Four strictly correlated electrons in a dot of 16 squares

In the continuous plane, the density ρ is constant on unit squares, listed with their lowest corners: A (1,0) 0.1, B (1,1) 0.2, C (2,1) 0.3, D (3,1) 0.2, E (0,2) 0.1, F (2,2) 0.5, G (3,2) 0.4, H (4,2) 0.1, J (1,3) 0.3, K (2,3) 0.5, L (3,3) 0.4, M (4,3) 0.1, P (1,4) 0.2, Q (2,4) 0.3, R (3,4) 0.2, Y (1,5) 0.1. Pairs at distance d repel with w = 1/d. V is the least mean repulsion of any plan, a joint distribution of the 4 positions with density ρ.

Bounds on V are rounded outwards (lower ones down, upper ones up). Gaps come from the printed numbers.

With ∫rρ = (10.5, 12.1) and ∫r²ρ ≈ 73.067, the mean d² of a pair is at most (2/3)(73.067 − 256.66/4) ≈ 5.935, which would need a fixed centre of mass. As w is falling and convex in d², V ≥ 2.462.

A plan on cell centres becomes a continuous one, with the same distances, when all particles slide together across their cells. This one gives V ≤ 3.104:
probability | cells | d² | repulsion, rounded
0.1 | AFLQ | 5, 13, 17, 2, 4, 2 | 0.447 + 0.277 + 0.243 + 0.707 + 0.500 + 0.707 = 2.881
0.2 | BGKR | 5, 5, 13, 2, 4, 2 | 0.447 + 0.447 + 0.277 + 0.707 + 0.500 + 0.707 = 3.085
0.1 | CGKP | 2, 4, 10, 2, 8, 2 | 0.707 + 0.500 + 0.316 + 0.707 + 0.354 + 0.707 = 3.291
0.1 | CGKY | 2, 4, 17, 2, 13, 5 | 0.707 + 0.500 + 0.243 + 0.707 + 0.277 + 0.447 = 2.881
0.1 | CKMP | 4, 8, 10, 4, 2, 10 | 0.500 + 0.354 + 0.316 + 0.500 + 0.707 + 0.316 = 2.693
0.2 | DFJL | 2, 8, 4, 2, 2, 4 | 0.707 + 0.354 + 0.500 + 0.707 + 0.707 + 0.500 = 3.475
0.1 | EFLQ | 4, 10, 8, 2, 4, 2 | 0.500 + 0.316 + 0.354 + 0.707 + 0.500 + 0.707 = 3.084
0.1 | FHJQ | 4, 2, 4, 10, 8, 2 | 0.500 + 0.707 + 0.500 + 0.316 + 0.354 + 0.707 = 3.084

For a lower bound, take any plan and round each coordinate up or down at random, independently and without bias, to a mesh of spacing h. That adds a variance of h²/6 on average, so if w″ ≤ κ the repulsion rises by at most κh²/6 for each pair and axis, or 2κh² in all. Lowering 1/d to (3c² − d²)/(2c³) for d < c makes κ = 2/c³. Whatever the plan, each cell's weight goes equally to its corners, giving node occupations m. So for any potential u on the nodes, the rounded plan costs at least the mesh bound, Σmu + min(repulsion − Σu), minimized over all their configurations. For h = 1 and c = 2.2, with an optimal u rounded:
y = 0, x = 1, 2: m = 0.025, 0.025; u = 0, 0.077
y = 1, x = 1, 2, 3, 4: m = 0.075, 0.15, 0.125, 0.05; u = 0.199, 0.386, 0.434, 0.283
y = 2, x = 0, 1, 2, 3, 4, 5: m = 0.025, 0.075, 0.25, 0.35, 0.175, 0.025; u = 0.13, 0.417, 0.721, 0.779, 0.567, 0.239
y = 3, x = 0, 1, 2, 3, 4, 5: m = 0.025, 0.1, 0.325, 0.45, 0.25, 0.05; u = 0.172, 0.53, 0.855, 0.929, 0.685, 0.315
y = 4, x = 1, 2, 3, 4, 5: m = 0.125, 0.325, 0.35, 0.175, 0.025; u = 0.436, 0.729, 0.782, 0.556, 0.239
y = 5, x = 1, 2, 3, 4: m = 0.075, 0.15, 0.125, 0.05; u = 0.214, 0.401, 0.442, 0.272
y = 6, x = 1, 2: m = 0.025, 0.025; u = 0.008, 0.093
Rounded down, Σmu is 2.4919 and the minimum is 0.0664, with particles at (3, 2), (3, 2), (1, 3) and (3, 5).

Finer meshes, with upper bounds from sliding plans across cells of side h (the best of which stands for V in gap/V), give
h | nodes | c | mesh bound | 2κh², rounded up | V ≥ | V ≤ | gap/V | time
1 | 29 | 2.2 | 2.558 | 0.376 | 2.182 | 3.104 | 32% | 0.09 s
1/2 | 90 | 1.9 | 2.734 | 0.146 | 2.588 | 2.921 | 11% | 3 s

Averages over the finest plan (uncertified):
one electron in | the others' centre | nearest neighbour
A, around (1.5, 0.5) | (2.9, 3.3) | 2.4
B, around (1.5, 1.5) | (3.0, 3.4) | 2.0
C, around (2.5, 1.5) | (2.7, 3.7) | 1.7
D, around (3.5, 1.5) | (2.4, 3.5) | 1.7
E, around (0.5, 2.5) | (3.0, 3.2) | 2.3
F, around (2.5, 2.5) | (2.7, 3.2) | 1.5
G, around (3.5, 2.5) | (2.3, 3.1) | 1.5
H, around (4.5, 2.5) | (2.2, 3.3) | 1.9
J, around (1.5, 3.5) | (3.0, 2.8) | 1.6
K, around (2.5, 3.5) | (2.7, 3.0) | 1.5
L, around (3.5, 3.5) | (2.2, 2.9) | 1.5
M, around (4.5, 3.5) | (2.2, 2.9) | 1.9
P, around (1.5, 4.5) | (3.1, 2.6) | 1.8
Q, around (2.5, 4.5) | (2.7, 2.4) | 1.6
R, around (3.5, 4.5) | (2.4, 2.6) | 1.8
Y, around (1.5, 5.5) | (2.9, 2.8) | 2.3